Barta's bound for the XXZ model on a ring of 7 with third-neighbour bonds

For 7 spins 1/2, H = Σ (−SᵢˣSⱼˣ − SᵢʸSⱼʸ + SᵢᶻSⱼᶻ) over 14 bonds: 1–2, 1–4, 1–5, 1–7, 2–3, 2–5, 2–6, 3–4, 3–6, 3–7, 4–5, 4–7, 5–6, 6–7. Bound the lowest energy E with total Sᶻ = 1/2, and the step from E to the lowest energy with Sᶻ = 3/2.

Bounds are rounded outwards (lower ones down, upper ones up) unless marked “about”. Errors and the step's range come from the printed bounds.

Every exchange element is −1/2, though the graph has odd loops, so E ≥ min Hψ/ψ for any ψ > 0 on the 35 configurations with 3 spins down. If a counts antiparallel bonds, ψ = 1 has Hψ/ψ = 3.5 − a. As a is at most 10 and averages 14×2×3×4/(7×6) = 8, −6.5 ≤ E ≤ −4.500.

Take ψ = tᵃ with t = 1.22. Exchanging an antiparallel bond's spins adds −½t^(the change in a) to the diagonal energy. The worst configuration at each a:
a | configurations | down spins of the worst | Hψ/ψ
10 | 7 | {1,3,5} | −1.5 − ½(2 + 6t⁻² + 2t⁻⁴) ≥ −4.967
8 | 21 | {1,2,3} | −0.5 − ½(2t² + 6) ≥ −4.989
6 | 7 | {1,2,5} | 0.5 − ½(2t⁴ + 4t²) ≥ −4.693
So E ≥ −4.989. Raising t worsens the row a = 8, and lowering it a = 10. Numerically, those values of a hold 51% and 41% of the true state's weight.

For comparison, H is half the sum of the stars of 4 bonds around every site, with the minima −(4 + 2)/4, so E ≥ ½(−7×1.5) = −5.25.

The eigenvector certifies −4.84597 ≤ E ≤ −4.84596. Barta's and Rayleigh's bounds, each optimized, with parameters counted after symmetry and errors relative to that upper end:
  tᵃ (1 parameter): −4.982 (2.8%) and −4.8428 (0.065%)
  a factor per bond and site (2 parameters): −4.930 (1.7%) and −4.8435 (0.051%)
  + pairs at distance 2 (2 parameters): −4.930 (1.7%) and −4.8435 (0.051%)
Rayleigh's best t is about 1.242, and at its unrounded value Barta's bound is about −5.04.

With 2 spins down, such functions give [−3.39511, −3.3951]. So by them alone the step lies between −3.39511 + 4.8435 = 1.44839 and −3.3951 + 4.93 = 1.5349. That sector's eigenvector certifies [−3.39511, −3.39510], and the two eigenvectors narrow the difference to [1.45085, 1.45087].